A one-dimensional cluster A₃B₂ with contact forces

The real line holds three bosons A of mass 2 and two bosons B of mass 1. H = Σpᵢ²/2mᵢ + Σgᵢⱼδ(xᵢ − xⱼ) over ten pairs (ħ = 1), where g(AA) = 0, g(AB) = −2 and g(BB) = −1. Is A₃B₂ stable, and where is the bottom E of its spectrum?

Decimal bounds, including those on the margin of stability, are rounded outwards (lower ones down, upper ones up). Percentages come from the printed bounds.

A pair of reduced mass μ has the cusp exp(−κ|x|), with κ = −μg: κ(AA) = 0 × 1 = 0, κ(AB) = 2 × 2/3 = 4/3 and κ(BB) = 1 × 1/2 = 1/2. So AB is bound at −½ × 4/3 × 2 = −4/3 and B₂ is bound at −½ × 1/2 × 1 = −1/4.

Hall–Post: the internal kinetic energy is the sum of the pairs' relative ones with weights (mᵢ + mⱼ)/8, and each weight divides that pair's energy. That gives E ≥ −6 × (4/3)/(3/8) − (1/4)/(1/4) = −67/3 ≥ −22.3334.

Barta: E is at least the least Hψ/ψ of any positive ψ. The product ψ of the ten cusps cancels every δ, and decays in each gap at the rate a = Σκ of the pairs spanning it. With vᵢ = −∂ᵢ ln ψ/mᵢ, the six orderings up to reflection have
ordering | a | v | Hψ/ψ = −Σ½mv² | probability, rounded to sum to 1
AAABB | 8/3, 16/3, 8, 9/2 | −4/3, −4/3, −4/3, 7/2, 9/2 | −16/9 − 16/9 − 16/9 − 49/8 − 81/8 = −259/12 | 0.0972
AABAB | 8/3, 16/3, 9/2, 9/2 | −4/3, −4/3, 5/6, 0, 9/2 | −16/9 − 16/9 − 25/72 − 81/8 = −505/36 | 0.1728
AABBA | 8/3, 16/3, 9/2, 8/3 | −4/3, −4/3, 5/6, 11/6, 4/3 | −16/9 − 16/9 − 25/72 − 121/72 − 16/9 = −265/36 | 0.2917
ABAAB | 8/3, 9/2, 9/2, 9/2 | −4/3, −11/6, 0, 0, 9/2 | −16/9 − 121/72 − 81/8 = −163/12 | 0.2048
ABABA | 8/3, 9/2, 9/2, 8/3 | −4/3, −11/6, 0, 11/6, 4/3 | −16/9 − 121/72 − 121/72 − 16/9 = −83/12 | 0.1728
BAAAB | 9/2, 9/2, 9/2, 9/2 | −9/2, 0, 0, 0, 9/2 | −81/8 − 81/8 = −81/4 | 0.0607
The least value, in AAABB, proves E ≥ −259/12 ≥ −21.5834. The probabilities go as 1/Πa, halved for ABABA and BAAAB with no separate mirror image, and averaging with their unrounded values gives E ≤ −11.8756.

The v need not be a gradient. Squaring ∂ᵢ + mᵢvᵢ proves E ≥ −max Σ½mv² whenever the separation speeds of two neighbours, before and after their exchange, add up to at least −2g: 0 for AA, 4 for AB and 2 for BB. The optimum rounds to this, with v reversed and negated in mirror images.
ordering | v | Σ½mv²
AAABB | −1.04, −1.04, −1.04, 2.61, 3.61 | 13.1669
AABAB | −1.5, −1.5, 0.45, 0.8, 3.97 | 13.1217
AABBA | −1.73, −1.73, 0.57, 1.57, 2.4 | 13.1407
ABAAB | −2, −1.62, 0.43, 0.43, 3.87 | 13.17045
ABABA | −2.26, −1.7, 0, 1.7, 2.26 | 13.1052
BAAAB | −3.62, 0, 0, 0, 3.62 | 13.1044
In ABAAB, for instance, AB has 0.38 + 3.62 = 4 with BAAAB, BA has 2.05 + 1.95 = 4 with AABAB, AA has 2 × 0 = 0 and AB has 3.44 + 0.56 = 4 with ABABA. Hence E ≥ −13.17045.

For an upper bound, let the rate in a gap depend freely on the two groups that it separates: a = 3.5 for A–A₂B₂, 4 for B–A₃B, 5.9 for A₂–AB₂, 5.1 for AB–A₂B and 7.1 for B₂–A₃.
ordering | probability | v | Σ½mv² | contacts Σga
AAABB | 0.1385 | −1.75, −1.2, −0.6, 3.1, 4 | 17.67 | −14.2 − 4 = −18.2
AABAB | 0.1929 | −1.75, −1.2, 0.8, 0.55, 4 | 13.13 | −11.8 − 10.2 − 8 = −30
AABBA | 0.2204 | −1.75, −1.2, 0.8, 1.6, 1.75 | 9.165 | −11.8 − 5.1 − 7 = −23.9
ABAAB | 0.2231 | −1.75, −1.6, 0, 0.55, 4 | 12.65 | −7 − 10.2 − 8 = −25.2
ABABA | 0.1275 | −1.75, −1.6, 0, 1.6, 1.75 | 8.685 | −7 − 10.2 − 10.2 − 7 = −34.4
BAAAB | 0.0976 | −4, −0.55, 0, 0.55, 4 | 16.61 | −8 − 8 = −16
The unrounded entries give E ≤ −12.5963, and sums of 3, 8 and 24 such functions, with identical particles told apart and then symmetrized, give −12.6697, −12.7515 and −12.7774 (6.7 s).

Against E ≤ −12.7774, relative gaps are 75% for Hall–Post, 69% for Barta and 2.8% for the unrounded v, whose bound is −13.1404 (20 ms). Uncertified, the optimum's multipliers (and the trial state) give probability 0.222 (0.224) to ABAAB, 0.206 (0.203) to AABAB and 0.171 (0.199) to AABBA, the trial state's three likeliest orderings, while ⟨δ⟩ is 1.43 (1.58) for AA, 2.04 (1.99) for AB and 1.75 (1.70) for BB.

The same bound on the fragments gives thresholds of at least −8.0427 for A + A₂B₂, at least −5.0040 for B + A₃B, at least −4.3892 for AB + A₂B, at least −3.6219 for A₂ + AB₂ and −1/4 for B₂ + A₃. So A₃B₂ is stable, by at least 4.7347, or about 37% of |E|.